Temple's bound for He₄H⁸⁺ as a piece of the square lattice

Nuclei 1–5, of charges 2, 2, 1, 2, 2, are fixed in the xy plane at (0,0), (0,1), (1,1), (1,2) and (2,2). An electron in ℝ³, at distances r₁, …, r₅ from them, has H = −½Δ − 2/r₁ − 2/r₂ − 1/r₃ − 2/r₄ − 2/r₅ in atomic units. We enclose its ground energy E from a trial function's mean ⟨H⟩ and variance σ².

Bounds are rounded outwards (lower ones down, upper ones up), and gaps come from the printed numbers. Each basis's ⟨H⟩ and Eckart's numerator are rounded up, and ρ and Eckart's denominator down.

The point group C₂v makes the sites within {1,5} and {2,4} equivalent. The distances, which the sums use unrounded, are
site | to 1 | to 2 | to 3 | to 4 | to 5 | others' charge/distance, summed | ⟨H⟩ in its 1s orbital
1 | 0 | 1 | 1.41 | 2.24 | 2.83 | 4.31 | −6.19
2 | 1 | 0 | 1 | 1.41 | 2.24 | 5.31 | −7.12
3 | 1.41 | 1 | 0 | 1 | 1.41 | 6.83 | −5.84

The ground state has no node, so the group leaves it unchanged, and all trial functions below are invariant too. If ρ is at most the next level of that symmetry, then ⟨(H−E)(H−ρ)⟩ ≥ 0, so E ≥ ⟨H⟩ − σ²/(ρ − ⟨H⟩) once ⟨H⟩ < ρ. Birman–Schwinger with N Sturmian shells on each of the 5 sites and a bounded tail certifies these floors under the first three such levels:
N | lowest | second | third | time
2 | −10.1 | −9.19 | −7.16 | 50 ms
4 | −8.12 | −6.36 | −5.34 | 40 ms
6 | −7.91 | −5.81 | −5.13 | 0.1 s
8 | −7.87 | −5.68 | −5.09 | 0.2 s
12 | −7.85 | −5.63 | −5.08 | 2.0 s
14 | −7.839 | −5.613 | −5.070 | 4.5 s
So take ρ = −5.62.

As a first trial function u, add up
4e^(−2rᵢ²) + 3e^(−12rᵢ²) for i = 1,5;
10e^(−2rᵢ²) + 7e^(−12rᵢ²) for i = 2,4;
e^(−0.4r₃²) + 7e^(−2r₃²) + e^(−12r₃²).
With T = −½Δ and V = T − H, normalized u has ⟨T⟩ = 2.10, ⟨V⟩ = 9.85, ‖Tu‖² = 14.75, 2⟨Tu,Vu⟩ = 62.16 and ⟨V²⟩ = 112.20. So ⟨H⟩ is in [−7.75, −7.74] and σ² = ‖Hu‖² − ⟨H⟩² ≈ 14.75 − 62.16 + 112.20 − 60.04, from unrounded integrals, is at most 4.75, which gives E ≥ −7.75 − 4.75/2.12 ≥ −10.00.

Now give each site Gaussians with exponents 0.1×2.5ʲ, j = 0–31 for s, 1–10 for p, 1–6 for d and 2–4 for f, and keep their combinations of that symmetry; the interval integrals take 14 s. Temple uses the Ritz vector, and Lehmann's bound is Temple's maximized over the basis, which grows in j or in angular momentum, whichever gives the smaller σ². The split is the percentage of σ² within 0.06 of a site, from 0.06 to 0.6, and beyond 0.6 (uncertified).
basis | size | ⟨H⟩ | σ² ≤ | split | Temple | Lehmann | its gap/(−E)
s, j≤3 | 12 | −7.589 | 5.63 | 37/52/11 | −10.45 | −9.83 | 29%
s, j≤6 | 21 | −7.772 | 3.71 | 77/18/5 | −9.50 | −9.05 | 16%
s, j≤10 | 33 | −7.778 | 1.10 | 58/27/15 | −8.29 | −8.25 | 6.0%
s, j≤15 | 48 | −7.778 | 0.521 | 14/55/31 | −8.02 | −8.00 | 2.8%
sp, j≤15 | 98 | −7.8307 | 0.0982 | 69/21/10 | −7.876 | −7.872 | 0.53%
sp, j≤20 | 113 | −7.8307 | 0.0382 | 20/53/27 | −7.848 | −7.846 | 0.20%
spd, j≤20 | 161 | −7.83229 | 0.00953 | 72/18/10 | −7.8366 | −7.8363 | 0.051%
spd, j≤25 | 176 | −7.83229 | 0.00370 | 27/46/27 | −7.8340 | −7.8336 | 0.017%
spdf, j≤25 | 206 | −7.832362 | 0.00119 | 65/21/14 | −7.83290 | −7.83281 | 0.0057%
spdf, j≤31 | 224 | −7.832362 | 0.000548 | 24/46/30 | −7.83261 | −7.83253 | 0.0021%
In the last row Temple's bound is 0.000548/2.21 ≈ 0.00025 under ⟨H⟩, and beats the Sturmian floor −7.839.

Raising the top exponent from 24 to 954 divides σ² by 3.4 and lifts Temple's bound by 1.2, while the unrounded ⟨H⟩ moves by 0.006. A missing cusp costs variance in proportion to (charge × ψ)² at the site. The best ψ has |ψ| = 0.47 at {1,5}, |ψ| = 1.1 at {2,4} and |ψ| = 0.60 at {3}, which, counting every site, predicts shares of 15%, 82% and 3%; within 0.06 of the sites, the row s, j≤6 has 15%, 81% and 4% (rounded to total 100%).

Leaving out some of the 224 functions moves the two unrounded bounds as follows:
left out | ⟨H⟩ rises by | Lehmann falls by
j>10 | 2.5×10⁻⁵ | 0.25
exponents up to 0.25 | 1.9×10⁻⁶ | 4.6×10⁻⁶
p | 0.0024 | 0.026
d | 0.00088 | 0.0071
f | 6.7×10⁻⁵ | 0.00072
those on {1,5} | 0.026 | 0.014
those on {2,4} | 0.14 | 0.34
those on {3} | 0.0087 | 0.053

The second level's floor from N = 2, −9.19, is under E itself and can't serve as ρ. With ρ = −6.36 from N = 4, Temple's last gap would be 0.00037 in place of 0.00025. Ignoring symmetry, ρ couldn't exceed the first excited level, about −7.040 (uncertified), which would widen the gap at least 2.7-fold. Lehmann's method with two levels under ρ = −5.07 gives E ≥ −7.83250. Its floor for the second level of this symmetry, with the second Ritz value, puts that level in [−5.59734, −5.59685], which is [2.23502, 2.23565] above E. By Eckart's inequality, at most (⟨H⟩ − E)/(ρ − E) ≤ 0.00014/2.21 ≤ 6.4×10⁻⁵ of the last Ritz vector's squared norm lies outside the true state. Altogether −7.8325 ≤ E ≤ −7.832362.